The best shape of cluster for the attractive Hubbard model on the square tube at n = 1

Spin-½ electrons move on an infinite one-dimensional lattice with sites A, B, C and D in each cell. Each cell's bonds, with the far end's cell offset in brackets, are of two types:
  α (legs): A–A(1), B–B(1), C–C(1), D–D(1), with t = 1
  β (rungs): A–B, A–D, B–C, C–D, with t = 1.5
Each site has four bonds.

  H = −Σ_bonds t T_ij + Σ_sites (U/2) q_i²,

with T_ij = Σ_σ (c†_iσ c_jσ + h.c.) and q_i = n_i − 1. Here U = −8. There is n = 1 electron per site, and e is the ground-state energy per site.

Which of these clusters of five sites gives the highest lower bound on e? Sites are named by position, so B1 is site B of cell 1.
  (a) A0 B0 A1 A2 A3
  (b) A0 A1 B1 B2 B3
  (c) A0 A1 B1 C1 B2
  (d) A0 A1 B1 D1 A2
  (e) A0 B0 C0 A1 C1
  (f) A0 B0 C0 A1 D1
  (g) A0 B0 A1 B1 A2
  (h) A0 B0 C0 A1 B1
  (i) A0 B0 C0 D0 A1

Bounds are rounded outwards (lower ones down, upper ones up), and a tiny safety margin can shift even round values. Gaps come from the printed numbers.

Averaging a ground state over the lattice's symmetries keeps its energy and gives equivalent terms equal means. All sites are equivalent. So if a cluster operator h has the same total coefficient, for each type of term, as one cell of H, then 4e = ⟨h⟩, which is at least the lowest level λ of h over all sectors of particle number and Sᶻ. Particle–hole symmetry makes a chemical potential unnecessary. A cluster's means refer to the lowest state of h, or to a mixture if there are several. A cell has four α bonds and four β bonds, so with the sites numbered as listed, equal weights are:
cluster | bonds | shape | weight of a bond (α, β) | of a site
(a) | α 13 34 45, β 12 | path | 4/3, 4 | 4/5
(b) | α 12 34 45, β 23 | path | 4/3, 4 | 4/5
(c) | α 12 35, β 23 34 | tree | 2, 2 | 4/5
(d) | α 12 25, β 23 24 | star | 2, 2 | 4/5
(e) | α 14 35, β 12 23 | path | 2, 2 | 4/5
(f) | α 14, β 12 23 45 | path | 4, 4/3 | 4/5
(g) | α 13 24 35, β 12 34 | 4-ring, one dangling site | 4/3, 2 | 4/5
(h) | α 14 25, β 12 23 45 | 4-ring, one dangling site | 2, 4/3 | 4/5
(i) | α 15, β 12 14 23 34 | 4-ring, one dangling site | 4, 1 | 4/5

Upper bounds come from trial states. Uncorrelated sites, filled at random so as to minimize just the on-site terms, have energy −4. A Hartree–Fock state in a doubled cell (densities that differ by up to 1.68 on equivalent sites) gives e ≤ −4.7254. Matrix-product states of bond dimension 16, 40 and 100 give e ≤ −4.7464, −4.8046 and −4.8228. A gap is the distance from a lower bound to −4.8228, relative to the energy −4 + 4.8228 = 0.8228 gained over the uncorrelated sites.

N lists the particle numbers in one optimal mixture, with uncertified probabilities.
cluster | equal weights | optimized weights | gap | N | seconds
(a) | −6.7123 | −6.0882 | 154% | 4 (0.44), 5 (0.12), 6 (0.44) | 0.3
(b) | −6.6397 | −6.0115 | 144% | 4 (0.41), 5 (0.18), 6 (0.41) | 0.2
(c) | −5.8750 | −5.5082 | 83% | 4 (0.472), 5 (0.055), 6 (0.472), others (0.001) | 0.2
(d) | −5.6504 | −5.2314 | 50% | 3 (0.037), 4 (0.442), 5 (0.037), 6 (0.442), 7 (0.037), others (0.005) | 0.1
(e) | −5.9511 | −5.8236 | 122% | 4 (0.50), 6 (0.50) | 0.1
(f) | −6.1091 | −5.8043 | 119% | 4 (0.49), 5 (0.02), 6 (0.49) | 0.2
(g) | −5.8894 | −5.6633 | 102% | 4 (0.396), 5 (0.208), 6 (0.396) | 0.2
(h) | −5.5003 | −5.3334 | 62% | 4 (0.49), 5 (0.02), 6 (0.49) | 0.2
(i) | −5.9343 | −5.4901 | 81% | 3 (0.013), 4 (0.480), 5 (0.013), 6 (0.481), 7 (0.013) | 0.2

Cluster (d) is best after optimization, while with equal weights (h) is best. More bonds do not settle it: (g) has 5, against 4 in (d). Reweighting helps (b) most, by 0.6282.

The weights of (a) round to
  h = −3.99 T_13 − 0.01 T_34 − 6 T_12 − 12.84 q_1² − 3.51 q_2² + 0.35 q_3².
With 0, 1, 2, … electrons the lowest levels are about −16.00, −18.18, −24.347, −24.349, −24.354, −24.354, −24.354, −24.349, −24.347, −18.18, −16.00. The proved minimum gives e ≥ −24.3538/4 ≥ −6.0885. A separate certificate, not shown, has less rounded coefficients, and its own minimum over all particle numbers gives −6.0882.

The weights of (h) round to
  h = −1.55 T_14 − 2.45 T_25 − 3.04 T_12 − 1.53 T_23 − 1.43 T_45 − 2.57 q_1² − 9.62 q_2² + 0.33 q_3² − 2.71 q_4² − 1.43 q_5².
The levels are about −16.00, −17.12, −20.57, −20.95, −21.333, −21.332, −21.333, −20.95, −20.57, −17.12, −16.00. The proved minimum gives e ≥ −21.3335/4 ≥ −5.3334.

For (d), h is the sum over rows of the coefficient times the average of the operators.
operators | equal share | mean at equal shares (uncertified) | optimized coefficient, rounded
q_i², total −16:
  q_1², q_5² | 2/5 | 0.92 | 0
  q_2² | 1/5 | 0.64 | −14.66
  q_3², q_4² | 2/5 | 0.82 | −1.34
The terms that leave no choice add −4(T_12 + T_25)/2 − 6(T_23 + T_24)/2.
The levels are about −16.00, −17.24, −20.925, −20.925, −20.925, −20.925, −20.925, −20.925, −20.925, −17.24, −16.00. The proved minimum gives e ≥ −20.9253/4 ≥ −5.2314. Equal weights let ⟨q_1²⟩ exceed ⟨q_2²⟩ by 0.28, and the optimum brings both to about 0.80.

The gap 0.4086 of (d) splits among the terms of H by the difference of their uncertified means:
term | coefficient per site | mean in the bound | in the best trial state | part of the gap
T_ij on α bonds | −1 | 0.6595 | 0.3779 | 0.282
T_ij on β bonds | −1.5 | 0.9270 | 0.7075 | 0.329
q_i² | −4 | 0.7954 | 0.8459 | −0.202

Two shapes can share H, each adding its own λ. Pairing (d) with (i) gives −5.2241, and pairing it with (a), (b), (c), (e), (f), (g) or (h) gains nothing at this precision.

Result: −5.2241 ≤ e ≤ −4.8228, a gap of 49%. The lower bound comes from pairing (d) with (i), by a separate certificate that is not shown. The best mean-field energy found, −4.7254, is too high by 0.0974 to 0.4987.

With U set to zero, the optimized bounds become (a) −3.6056, (b) −3.5616, (c) −2.9155, (d) −2.5496, (e) −3.3453, (f) −3.3453, (g) −3.0001, (h) −2.6667 and (i) −2.9143, so the lead is unchanged.